Classical spins with Dzyaloshinskii–Moriya and single-ion terms on the bcc lattice, with J₁, D₁ and A

The infinite bcc lattice consists of the integer points (x, y, z) with all three coordinates even or all odd, with metric R² = x² + y² + z². Each site has a classical unit vector S in three dimensions, and each pair of class 1 has the energy J₁ S·S′ + D₁ n·(S×S′). For the separation (x, y, z) from S to S′, n is the shortest integer vector along it. Each site adds A S_z².

class | R² | example | pairs per site
1 | 3 | (0,0,0) to (1,1,1) | 4

Bound the ground-state energy per site, E₀, for (J₁, D₁, A) = (5, 1, −3), (−4, 1, −3), (−6, 3, 1) and (−2, −2, 3).

Decimal bounds are rounded outwards (lower ones down, upper ones up). Gaps come from the printed bounds.

The Luttinger–Tisza method relaxes |S| = 1 on every site to ⟨|S|²⟩ = 1 on average. The energy is then a quadratic form in Fourier modes, so E₀ ≥ min λ(k), where λ is the lowest eigenvalue of Λ = ½ Σ M e^(ik·r), summed over the separations r, with M the matrix of a bond S·MS′ (and twice the single-ion matrix at r = 0). Here k·r = ux + vy + wz. The nonzero upper entries are
Λ(x,x) = Λ(y,y) = 4J₁ cos u cos v cos w
Λ(x,y) = 4D₁ i cos u cos v sin w
Λ(x,z) = −4D₁ i cos u sin v cos w
Λ(y,z) = 4D₁ i sin u cos v cos w
Λ(z,z) = 4J₁ cos u cos v cos w + A

Symmetric points of the zone, with some exact eigenvalues, are:
k₁ = (0°, 0°, 0°): 4J₁ (×2), 4J₁ + A
k₂ = (180°, 0°, 0°): −4J₁ (×2), A − 4J₁
k₃ = (90°, 90°, 0°): 0 (×2), A
k₄ = (90°, 0°, 90°): 0 (×2), A
k₅ = (90°, 90°, 90°): 0 (×2), A

For (5, 1, −3), the largest singular value of M is √28 in class 1, and the single-ion term is at least −3, so term by term E₀ ≥ −4·√28 − 3 ≥ −24.17.
In floating point, λ = 17, −23, −3, −3, −3 at the symmetric points. The least found is −23, at k₂. A grid of N steps along each reciprocal period misses at most B(2π/N)²/8, where B sums bounds on Λ's second derivatives in those phases. With B = 42, the grids N = 8, 64, 8192 (refined only where needed, in interval arithmetic) each have the least λ = −23, and so prove E₀ ≥ −26.3, −23.051, −23.0001, in 0.1 s.
Collinear spins with periods (2,0,0), (0,2,0), (0,0,2), pointing along [0,0,−1] at (0,0,0); [0,0,1] at (1,1,1), have energies per site, coupling by coupling, of (−20, 0, −3) and E = −23. So −23.0001 ≤ E₀ ≤ −23. Relative to the size of the upper bound, the gaps were 5.1% (terms) and 0.00043% (Luttinger–Tisza, all from the grid and rounding).

For (−4, 1, −3), the largest singular value of M is √19 in class 1, and the single-ion term is at least −3, so term by term E₀ ≥ −4·√19 − 3 ≥ −20.44.
Here λ = −19, 13, −3, −3, −3 at the symmetric points. The least found is −19, at k₁. With B = 36, the grids N = 8, 64, 8192 each have the least λ = −19, and so prove E₀ ≥ −21.8, −19.044, −19.0001, in 0.1 s.
Parallel spins along (0,0,1) have energies (−16, 0, −3) and E = −19. So −19.0001 ≤ E₀ ≤ −19. The gaps were 7.6% (terms) and 0.00053% (Luttinger–Tisza, all from the grid and rounding).

For (−6, 3, 1), the largest singular value of M is √63 in class 1, and the single-ion term is at least 0, so term by term E₀ ≥ −4·√63 ≥ −31.75.
Here λ = −24, 24, 0, 0, 0 at the symmetric points. The least found is −26.8328, at k = (0°, 0°, 26.6°). With B = 72, the grids N = 8, 64, 8192 have the least λ = −26.2596, −26.8229, −26.8328, and so prove E₀ ≥ −31.9, −26.910, −26.8329, in 0.3 s.
Coplanar spins, optimized in the 8-site cell with periods (1,1,1), (1,−1,1), (8,0,−8) (directions not listed), have energies (−20.48437, −5.97957, 0.20649) and E ≤ −26.2574. Coplanar spins at azimuth k·r on the site at r, with k = (0°, 0°, −26.6°), all at polar angle 90° (as whenever none is given), turning right-handedly about (0,0,1) and averaged over a common phase, have energies (−21.4597, −5.3731, 0) and E ≤ −26.8328. So −26.8329 ≤ E₀ ≤ −26.8328. The gaps were 18% (terms) and 0.00037% (Luttinger–Tisza, all from the grid and rounding).

For (−2, −2, 3), the largest singular value of M is 4 in class 1, and the single-ion term is at least 0, so term by term E₀ ≥ −4·4 = −16.
Here λ = −8, 8, 0, 0, 0 at the symmetric points. The least found is −11.3137, at k = (0°, 0°, 45°). With B = 36, the grids N = 8, 64, 8192 each have the least λ = −11.3137, and so prove E₀ ≥ −14.1, −11.358, −11.3138, in 0.2 s.
Coplanar spins with k = (0°, 0°, 45°), turning right-handedly about (0,0,1) and averaged over a common phase, have energies (−5.65685, −5.65685, 0) and E ≤ −11.3137. So −11.3138 ≤ E₀ ≤ −11.3137. The gaps were 41% (terms) and 0.00088% (Luttinger–Tisza, all from the grid and rounding).